A two-dimensional exciton on an ionized donor: bounding the mean inverse distance between particles 1 and 2 from both sides by a moment bootstrap

Particles 1 and 2 move in the xy plane with masses 1 and 20 and charges −1 and 1, around a fixed particle 3 of charge 1. The distances of 1 and 2 from 3 are a and b, and from each other u. Throughout, ∇² stands for Σ∇ᵢ²/mᵢ and ∇f·∇g for Σ∇ᵢf·∇ᵢg/mᵢ, summed over the moving particles. E is the ground-state energy. In units with ħ = 1, in which the Coulomb energy of unit charges at unit distance is 1,
  H = −∇²/2 + V, with V = −1/a + 1/b − 1/u.
Take it as known from a trial state that E ≤ −2.5215. The trial state's other means are not bounds, however. The task is to bound the mean inverse distance between particles 1 and 2 in the exact state, without a basis set.

The configurations are |a − b| ≤ u ≤ a + b. The cosines of the triangle's angles at 1, 2 and 3 are c₁ = (a² + u² − b²)/(2au), c₂ = (b² + u² − a²)/(2bu) and c = (a² + b² − u²)/(2ab). The lowest state is unique and has no nodes, so it is a function of a, b and u. With Δ = ∇²,
  |∇a|² = 1, |∇b|² = 1/20, |∇u|² = 21/20, ∇a·∇b = 0, ∇a·∇u = c₁, ∇b·∇u = c₂/20, Δa = 1/a, Δb = 1/(20b), Δu = 21/(20u).
The quantity to bound is the mean of O = 1/u. In the trial state, which comes from a large variational calculation, this mean is about 3.2 (computed).

Let ψ be the lowest state, ⟨X⟩ the mean of X with weight |ψ|², and g = ∇ ln ψ. For any function f, ⟨f(H − E)⟩ = 0, which after integrating by parts reads
  ⟨f|g|²/2 + f(V − E) − Δf/4⟩ = 0.
For any vector field Y, integrating by parts gives
  ⟨Y·g + div Y/2⟩ = 0,
where div(h∇v) = ∇h·∇v + hΔv. Here Y and ∇f must stay bounded near the charges, have no jumps, and grow at most like a power, so that no boundary term is left. The bootstrap keeps a few of these identities, forgets that they come from a wave function, and allows any probability distribution of the configuration and of g that satisfies them. The bound is the most extreme mean of any allowed distribution. An identity that this distribution already satisfies can't improve it alone. One that it violates may not either, if other distributions tie with it. To prove a bound, add the identities with multipliers, so that f and Y become sums, and κ multiplies the virial theorem, ⟨|g|²/2 − V′/2⟩ = 0, where V′ is the derivative of V with respect to a dilation, which multiplies each term by its degree in length. Completing the square in g gives
  ⟨f(V − E) − κV′/2 − Δf/4 + div Y/2 − |Y|²/(2(f + κ))⟩ ≤ 0, provided that f ≥ 0 and f + κ ≥ 0.
As f ≥ 0, this stays true with E raised to −2.5215. Call the function in these brackets U. Then if O + U ≥ C everywhere, ⟨O⟩ ≥ C, and if O − U ≤ C everywhere, ⟨O⟩ ≤ C. “Proved” means that this was verified rigorously for all configurations by Bernstein subdivision. Proved bounds are rounded outwards. Limits are for ε → 0⁺, and a vanishing probability can still add to a mean that is large there. The distributions are rounded, so they meet even the kept identities only to within about 3% of their terms.

Each round scans a list of 29 simple identities for single additions, taking each f with its matching Y. It also looks for groups, by adding all the identities up to some degree and, if they gain, dropping the least useful in turn. It sets aside additions that gain too little, are numerically doubtful, or would bring more than 8 new identities or 18 in all. Of the rest it keeps the one with the largest estimate of ln(old gap/new gap)/(n + 1), even if another has a better bound. Here n is the number of identities added, and the gap is to the trial state's mean of O. Any other additions shown are picked afterwards, and only if their bounds are worse and don't nearly tie.

First the lower bound. Start with (1), (2), (3) and (4):
  (1) f = 1: ⟨|g|²⟩/2 − ⟨1/a⟩ + ⟨1/b⟩ − ⟨1/u⟩ − E = 0.
  (2) Y = ∇a: ⟨∇a·g⟩ + ⟨1/a⟩/2 = 0.
  (3) Y = ∇b: ⟨∇b·g⟩ + ⟨1/b⟩/40 = 0.
  (4) Y = ∇u: ⟨∇u·g⟩ + 21⟨1/u⟩/40 = 0.
With f = 1 and Y = 2∇a, ⟨O⟩ ≥ 0.5 is proved.

Round 1. Some of the candidate identities:
  (5) f = u: ⟨u|g|²⟩/2 − 21⟨1/u⟩/80 − 1 − ⟨u/a⟩ + ⟨u/b⟩ − E⟨u⟩ = 0.
  (6) Y = u∇a: ⟨u∇a·g⟩ + ⟨u/a⟩/2 + ⟨c₁⟩/2 = 0.
  (7) Y = u∇b: ⟨u∇b·g⟩ + ⟨u/b⟩/40 + ⟨c₂⟩/40 = 0.
  (8) Y = u∇u: ⟨u∇u·g⟩ + 21/20 = 0.
  (9) f = b: ⟨b|g|²⟩/2 − ⟨1/b⟩/80 + 1 − ⟨b/a⟩ − ⟨b/u⟩ − E⟨b⟩ = 0.
  (10) Y = b∇a: ⟨b∇a·g⟩ + ⟨b/a⟩/2 = 0.
  (11) Y = b∇b: ⟨b∇b·g⟩ + 1/20 = 0.
  (12) Y = b∇u: ⟨b∇u·g⟩ + 21⟨b/u⟩/40 + ⟨c₂⟩/40 = 0.
  (13) f = a: ⟨a|g|²⟩/2 − ⟨1/a⟩/4 − 1 + ⟨a/b⟩ − ⟨a/u⟩ − E⟨a⟩ = 0.
  (14) Y = a∇a: ⟨a∇a·g⟩ + 1 = 0.
  (15) Y = a∇u: ⟨a∇u·g⟩ + 21⟨a/u⟩/40 + ⟨c₁⟩/2 = 0.
  (16) f = au: ⟨au|g|²⟩/2 − 21⟨a/u⟩/80 − ⟨u/a⟩/4 − ⟨a⟩ + ⟨au/b⟩ − ⟨u⟩ − ⟨c₁⟩/2 − E⟨au⟩ = 0.
  (17) Y = au∇a: ⟨au∇a·g⟩ + ⟨u⟩ + ⟨ac₁⟩/2 = 0.
  (18) Y = au∇b: ⟨au∇b·g⟩ + ⟨au/b⟩/40 + ⟨ac₂⟩/40 = 0.
  (19) Y = au∇u: ⟨au∇u·g⟩ + 21⟨a⟩/20 + ⟨uc₁⟩/2 = 0.
  (20) The virial theorem, from ⟨[H, G]⟩ = 0 for the generator G of dilations: ⟨|g|²⟩/2 − ⟨1/a⟩/2 + ⟨1/b⟩/2 − ⟨1/u⟩/2 = 0.
Adding identities to those kept so far would give (computed):
  (5), (6), (7) and (8): no gain (meaning under about 1% of what is left to gain)
  (9), (10), (11) and (12): no gain
  (16), (17), (18) and (19): no gain
  (20): ⟨O⟩ ≥ 0.55
  (5), (6), (9), (10), (13), (14), (15) and (20): ⟨O⟩ ≥ 2.15
Keep (5), (6), (9), (10), (13), (14), (15) and (20). Leaving one of them out would give, for example (computed):
  (5), (6), (9), (10), (13), (14) and (15) alone: ⟨O⟩ ≥ 1.88
  (5), (6), (9), (10), (13), (15) and (20) alone: ⟨O⟩ ≥ 1.52
With f = 1.51 − 0.87a + 1.552b + 1.06u, Y = (1.6 − 3.3a + 3.1b + 2.3u)∇a + 0.9∇b + (0.88 + 1.3a)∇u and κ = −1, ⟨O⟩ ≥ 2.11 is proved.
One more round was tried, but did not end in a better proved bound.

Now the upper bound. Start with (1), (2), (3) and (4).
With f = 0.57 and Y = 1.15∇a + 3∇u, ⟨O⟩ ≤ 14.1 is proved.

Round 1. Some of the candidate identities:
  (21) Y = a∇b: ⟨a∇b·g⟩ + ⟨a/b⟩/40 = 0.
Adding identities to those kept so far would give (computed):
  (13), (14), (15) and (21): ⟨O⟩ ≤ 13.6
  (9), (10), (11) and (12): no gain
  (5), (6), (7) and (8): ⟨O⟩ ≤ 13.6
  (20): ⟨O⟩ ≤ 7.6
Keep (20). With f = 0, Y = ∇a + 2.86∇u and κ = 1, ⟨O⟩ ≤ 7.7 is proved.

Round 2. Some of the candidate identities:
  (22) f = b²: ⟨b²|g|²⟩/2 − 1/20 − ⟨b²/a⟩ − ⟨b²/u⟩ + ⟨b⟩ − E⟨b²⟩ = 0.
  (23) Y = b²∇a: ⟨b²∇a·g⟩ + ⟨b²/a⟩/2 = 0.
  (24) Y = b²∇b: ⟨b²∇b·g⟩ + 3⟨b⟩/40 = 0.
  (25) Y = b²∇u: ⟨b²∇u·g⟩ + 21⟨b²/u⟩/40 + ⟨bc₂⟩/20 = 0.
Adding identities to those kept so far would give (computed):
  (5), (6), (8), (9), (12), (13) and (15): ⟨O⟩ ≤ 4.7
  (5), (6), (7) and (8): ⟨O⟩ ≤ 7.5
  (22), (23), (24) and (25): no gain
  (13), (14), (15) and (21): ⟨O⟩ ≤ 7.5
Keep (5), (6), (8), (9), (12), (13) and (15). Leaving one of them out would give, for example (computed):
  (5), (6), (8), (9), (12) and (13) alone: ⟨O⟩ ≤ 5.9
  (5), (6), (8), (9), (12) and (15) alone: ⟨O⟩ ≤ 6.4
With f = 0.01 + 1.2a + 2.1b − 0.674u, Y = (1.69 + 3u)∇a + 3∇b + (2.55 + 2.5a + 4.2b − 4.4u)∇u and κ = 1, ⟨O⟩ ≤ 4.79 is proved.

Round 3. Some of the candidate identities:
  (26) f = ab: ⟨ab|g|²⟩/2 − ⟨a/b⟩/80 − ⟨b/a⟩/4 + ⟨a⟩ − ⟨ab/u⟩ − ⟨b⟩ − E⟨ab⟩ = 0.
  (27) Y = ab∇a: ⟨ab∇a·g⟩ + ⟨b⟩ = 0.
  (28) Y = ab∇b: ⟨ab∇b·g⟩ + ⟨a⟩/20 = 0.
  (29) Y = ab∇u: ⟨ab∇u·g⟩ + 21⟨ab/u⟩/40 + ⟨ac₂⟩/40 + ⟨bc₁⟩/2 = 0.
  (30) f = u²: ⟨u²|g|²⟩/2 − 21/20 − ⟨u²/a⟩ + ⟨u²/b⟩ − ⟨u⟩ − E⟨u²⟩ = 0.
Adding identities to those kept so far would give (computed):
  (26), (27), (28) and (29): ⟨O⟩ ≤ 4.54
  (21): no gain
  (10): ⟨O⟩ ≤ 4.67
  (7): no gain
  (11), (23), (26), (27), (29) and (30): ⟨O⟩ ≤ 3.98
Keep (11), (23), (26), (27), (29) and (30). Leaving one of them out would give, for example (computed):
  (11), (23), (26), (29) and (30) alone: ⟨O⟩ ≤ 4.24
  (23), (26), (27), (29) and (30) alone: ⟨O⟩ ≤ 4.20
With f = 0.96a + 1.96b − 0.77u + 0.1ab + 0.3u², Y = (1.79 + 2.7u − 0.6ab + 0.6b²)∇a + (11b − 3.9)∇b + (2.76 + 3a + 2.6b − 3.3u + 0.2ab)∇u and κ = 1.3, ⟨O⟩ ≤ 4.01 is proved.

Together, 2.11 ≤ ⟨O⟩ ≤ 4.01.